Order of two Bloch levels at Γ in a hexagonal lattice with plane group p3m1

A particle in the infinite continuum has H = −∇² + V, with

V = 0.2 C₁
C₁ = sin x − sin y − sin(x − y)

The coordinates are the phases bᵢ·r of the cell's reciprocal basis, so ∇² = ∂x² + ∂x∂y + ∂y², with energies in units of ħ²b₁²/2m. Reciprocal vectors G = (h, j) have integer entries, and |G|² = h² + hj + j².

At Bloch vector k = (0, 0), sector A is even under (x, y) → (−x + y, y) and (−x + y, −x). Sector B is odd under (−x + y, y) and (−y, −x). Bound their lowest levels, E_A and E_B, and Δ = E_B − E_A.

Bounds are rounded outwards (lower ones down, upper ones up). Percentages, and bounds on Δ for this V, come from the printed numbers.

Term by term V ≥ −(0.2×3) = −0.6, and subdividing the cell proves V ≥ v = −0.52.

Sector A has symmetrized waves of kinetic energy 0, 1, 1, …, of which five are needed.

function | kinetic energy t | mean square
f₁ = 1 | 0 | 1
f₂ = cos x + cos y + cos(x − y) | 1 | 3/2
f₃ = sin x − sin y − sin(x − y) | 1 | 3/2
f₄ = cos(2x − y) + cos(x − 2y) + cos(x + y) | 3 | 3/2
f₅ = cos 2x + cos 2y + cos(2x − 2y) | 4 | 3/2

C₁f₁ = f₃
Vf₁ = 0.2 f₃
C₁f₃ = (3/2) f₁ − f₂ + f₄ − (1/2) f₅
Vf₃ = 0.3 f₁ − 0.2 f₂ + 0.2 f₄ − 0.1 f₅

So f₁ has energy θ = 0, and squared couplings (after normalization) w₃ = 0.2²×(3/2) = 0.06. Orthogonal to f₁ and f₃, H ≥ t + v ≥ 1 − 0.52 = 0.48. So E = −0.062 is a lower bound if the Schur complement of H − E on f₁ and f₃ is nonnegative. Each other function lowers that by at most the product of its couplings over t + v − E, which leaves [[a, b], [b, c]], with
a = 0.062
c = 1.593 − 0.06/0.542 − 0.06/2.542 − 0.015/3.542 ≥ 1.4544
b = 0.3
As a > 0 and ac ≥ b², E_A ≥ −0.062. From above, f₁ + u f₃ has energy (0.6 u + 1.5 u²)/(1 + 1.5 u²), and u = −0.19 gives E_A ≤ −0.056.

Sector B starts at t = 3, 7, 7, …, of which five are needed.

function | t | mean square
g₁ = sin(2x − y) − sin(x − 2y) − sin(x + y) | 3 | 3/2
g₂ = cos(3x − 2y) − cos(3x − y) − cos(2x − 3y) + cos(2x + y) + cos(x − 3y) − cos(x + 2y) | 7 | 3
g₃ = sin(3x − 2y) + sin(3x − y) − sin(2x − 3y) − sin(2x + y) − sin(x − 3y) − sin(x + 2y) | 7 | 3
g₄ = sin(4x − 2y) − sin(2x − 4y) − sin(2x + 2y) | 12 | 3/2
g₅ = sin(4x − 3y) + sin(4x − y) − sin(3x − 4y) − sin(3x + y) − sin(x − 4y) − sin(x + 3y) | 13 | 3

C₁g₁ = (1/2) g₂
Vg₁ = 0.1 g₂
C₁g₂ = g₁ − (1/2) g₃ + g₄ − (1/2) g₅
Vg₂ = 0.2 g₁ − 0.1 g₃ + 0.2 g₄ − 0.1 g₅

Here θ = 3, and w₂ = 0.1²×2 = 0.02. Keeping g₁ and g₂, with E = 2.9949 below 7 − 0.52:
a = 0.0051
c = 8.0102 − 0.02/3.4851 − 0.04/8.4851 − 0.02/9.4851 ≥ 7.99763
b = 0.2
As a > 0 and ac ≥ b², E_B ≥ 2.9949. From above, g₁ + u g₂ has energy (3 + 0.4 u + 14 u²)/(1 + 2 u²), and u = −0.025 gives E_B ≤ 2.9951.

So far 3.0509 ≤ Δ ≤ 3.0571, which already puts A lower. Now let P project on a sector's n functions of least kinetic energy, listed above or not. Ritz's upper bound ignores the rest. Schur's lower bound keeps the couplings to them, but lowers V to −0.52 among them. Aronszajn's lowers W = V + 0.52 ≥ 0 to WP(PWP)⁻¹PW, and also bounds the second level, which Temple's inequality needs.

sector | n | Ritz (upper) | Schur | Aronszajn | Temple | (upper − best lower)/splitting | time
A | 1 | 0.000 | −0.103 | −0.088 | −0.126 | 2.9% | 4 ms
A | 3 | −0.05876 | −0.05980 | −0.05975 | −0.06188 | 0.032% | 3 ms
A | 8 | −0.05963764 | −0.05963770 | −0.05963770 | −0.05963811 | 2.0×10⁻⁶% | 3 ms
B | 1 | 3.0000 | 2.9942 | 2.9943 | 2.9942 | 0.19% | 3 ms
B | 3 | 2.9950032 | 2.9949988 | 2.9949988 | 2.9949935 | 0.00014% | 3 ms
B | 8 | 2.99499911 | 2.99499910 | 2.99499910 | 2.99499910 | 3.3×10⁻⁷% | 3 ms

Hence 3.05463674 ≤ Δ ≤ 3.05463681, and A is lower. Among all the levels at this k (uncertified), E_A is band 1 and E_B is band 13.

First-order perturbation theory gives Δ = 3. Second order gives 0 − 0.06/1 ≈ −0.060000 for A, which is provably too low, by about 0.012% of |Δ|. For B it gives 3 − 0.02/4 ≈ 2.995000, which is provably too high, by about 2.9×10⁻⁵% of |Δ|.

With λV in place of V, the two unrounded second-order sums predict Δ ≈ 3 + 0.055 λ².

λ | predicted | certified Δ
−1 | 3.06 | [3.05, 3.06]
0.25 | 3.00 | [3.00, 3.01]
0.5 | 3.01 | [3.01, 3.02]
1 | 3.06 | [3.05, 3.06]
2 | 3.22 | [3.21, 3.22]
4 | 3.88 | [3.71, 3.72]